Excited levels of the Cornell potential for charmonium, bounded by tangent power laws

In the continuum in three dimensions, H = −0.625∇² + V(r), in GeV and GeV⁻¹, for two quarks of mass 1.6, with V(r) = −0.25/r + 0.2r. A level (n,ℓ) has n radial nodes and angular momentum ℓ. Bound (0,5), (1,4), (2,2), (2,3), (4,0), (0,8), (3,4), (6,0) and (0,20), with errors relative to each level's kinetic energy.

Bounds are rounded outwards (lower ones down, upper ones up). Errors and gaps come from the printed numbers.

Here V′ = 0.25/r² + 0.2 is positive, and V″ = −0.5/r³. If V is a convex function of h(r), each tangent c + a h lies below V and bounds every level from below, by min–max. Concavity gives upper bounds. Any contact radius t is valid. The tables round the best t, and give the tangent's a and c, the level in the potential a h, and the bound that results. Errors are measured from the middle of the node count's intervals, in the last table.

For h = −1/r, rV″ + 2V′ = 0.4 is positive, so V is convex in h. Then a = 0.25 + 0.2t² and c = 0.4t. The Coulomb levels give E ≥ c − 0.4a²/N², with N = n + ℓ + 1. This is best where t³V′ = 0.25t + 0.2t³ equals 1.25N².
level | N | t | a | c | level of a h | lower | error
(0,5) | 6 | 6 | 7.450 | 2.4000 | −0.6167 | 1.783 | 11%
(1,4) | 6 | 6 | 7.450 | 2.4000 | −0.6167 | 1.783 | 32%
(2,2) | 5 | 5.3 | 5.868 | 2.1200 | −0.5509 | 1.569 | 57%
(2,3) | 6 | 6 | 7.450 | 2.4000 | −0.6167 | 1.783 | 49%
(4,0) | 5 | 5.3 | 5.868 | 2.1200 | −0.5509 | 1.569 | 87%
(0,8) | 9 | 7.9 | 12.732 | 3.1600 | −0.8005 | 2.359 | 7.8%
(3,4) | 8 | 7.3 | 10.908 | 2.9200 | −0.7437 | 2.176 | 52%
(6,0) | 7 | 6.7 | 9.228 | 2.6800 | −0.6952 | 1.984 | 90%
(0,20) | 21 | 14 | 39.450 | 5.6000 | −1.4116 | 4.188 | 3.5%

For h = r², rV″ − V′ = −0.75/r² − 0.2 is negative, so V is concave in h. Then a = 0.125/t³ + 0.1/t and c = 0.1t − 0.375/t. The oscillator gives E ≤ c + M√(0.625a), with M = 4n + 2ℓ + 3. This is best where t³V′ = 0.25t + 0.2t³ equals 0.3125M².
level | M | t | a | c | level of a h | upper | error
(0,5) | 13 | 6.4 | 0.016102 | 0.5814 | 1.3041 | 1.886 | 4.5%
(1,4) | 15 | 7 | 0.014650 | 0.6464 | 1.4353 | 2.082 | 11%
(2,2) | 15 | 7 | 0.014650 | 0.6464 | 1.4353 | 2.082 | 18%
(2,3) | 17 | 7.6 | 0.013443 | 0.7107 | 1.5582 | 2.269 | 16%
(4,0) | 19 | 8.2 | 0.012422 | 0.7743 | 1.6741 | 2.449 | 24%
(0,8) | 19 | 8.2 | 0.012422 | 0.7743 | 1.6741 | 2.449 | 3.0%
(3,4) | 23 | 9.3 | 0.010908 | 0.8897 | 1.8991 | 2.789 | 16%
(6,0) | 27 | 10.4 | 0.0097265 | 1.00394 | 2.10515 | 3.110 | 23%
(0,20) | 43 | 14.2 | 0.0070859 | 1.3936 | 2.8616 | 4.256 | 1.3%

For h = r, V″ = −0.5/r³ is negative, so V is concave in h. Then a = 0.25/t² + 0.2 and c = −0.5/t. By scaling, E ≤ c + 0.625ε(1.6a)^(2/3), where ε is a node-count bound for −∇² + r.
level | ε | t | a | c | level of a h | upper | error
(0,5) | 6.4931 | 6.3 | 0.206299 | −0.07937 | 1.93825 | 1.8589 | 0.31%
(1,4) | 6.9993 | 6.8 | 0.205407 | −0.07353 | 2.08333 | 2.0098 | 0.82%
(2,2) | 6.8689 | 6.6 | 0.20574 | −0.0758 | 2.0467 | 1.971 | 1.9%
(2,3) | 7.5047 | 7.3 | 0.204691 | −0.06849 | 2.22857 | 2.1601 | 1.3%
(4,0) | 7.9442 | 7.7 | 0.204217 | −0.0649 | 2.3554 | 2.291 | 3.9%
(0,8) | 8.3982 | 8.1 | 0.203810 | −0.06173 | 2.48674 | 2.4251 | 0.13%
(3,4) | 9.1684 | 8.9 | 0.203156 | −0.05618 | 2.70899 | 2.6529 | 0.92%
(6,0) | 10.041 | 9.7 | 0.20266 | −0.0515 | 2.9620 | 2.911 | 2.8%
(0,20) | 14.553 | 14.2 | 0.2012398 | −0.035211 | 4.272891 | 4.23768 | 0.036%

A validated node count gives the true levels. They are shown with the gap between the best bounds above, the uncertified kinetic energy and mean radius, and the local power 1 + rV″/V′ there:
level | E between | envelope gap | ⟨T⟩ | ⟨r⟩ | power
(0,5) | 1.85691 and 1.85692 | 12% | 0.647 | 6.26 | 0.94
(1,4) | 2.00405 and 2.00406 | 33% | 0.697 | 6.75 | 0.95
(2,2) | 1.9579 and 1.9580 | 59% | 0.687 | 6.61 | 0.94
(2,3) | 2.15054 and 2.15055 | 51% | 0.746 | 7.24 | 0.95
(4,0) | 2.2601 and 2.2602 | 91% | 0.796 | 7.64 | 0.96
(0,8) | 2.42400 and 2.42401 | 8.0% | 0.829 | 8.13 | 0.96
(3,4) | 2.64455 and 2.64456 | 53% | 0.906 | 8.88 | 0.97
(6,0) | 2.8833 and 2.8834 | 93% | 0.996 | 9.70 | 0.97
(0,20) | 4.237174 and 4.237175 | 3.5% | 1.42 | 14.2 | 0.99

Of the eight steps between these levels in order of energy, the envelopes prove (4,0) < (0,8) and (6,0) < (0,20). Convexity in −1/r itself (Baumgartner–Grosse–Martin) puts (1,4) above (0,5) and (2,3) above (1,4), in fact by 0.15 and 0.15. Concavity in r² puts (2,2) below (1,4), in fact by 0.046.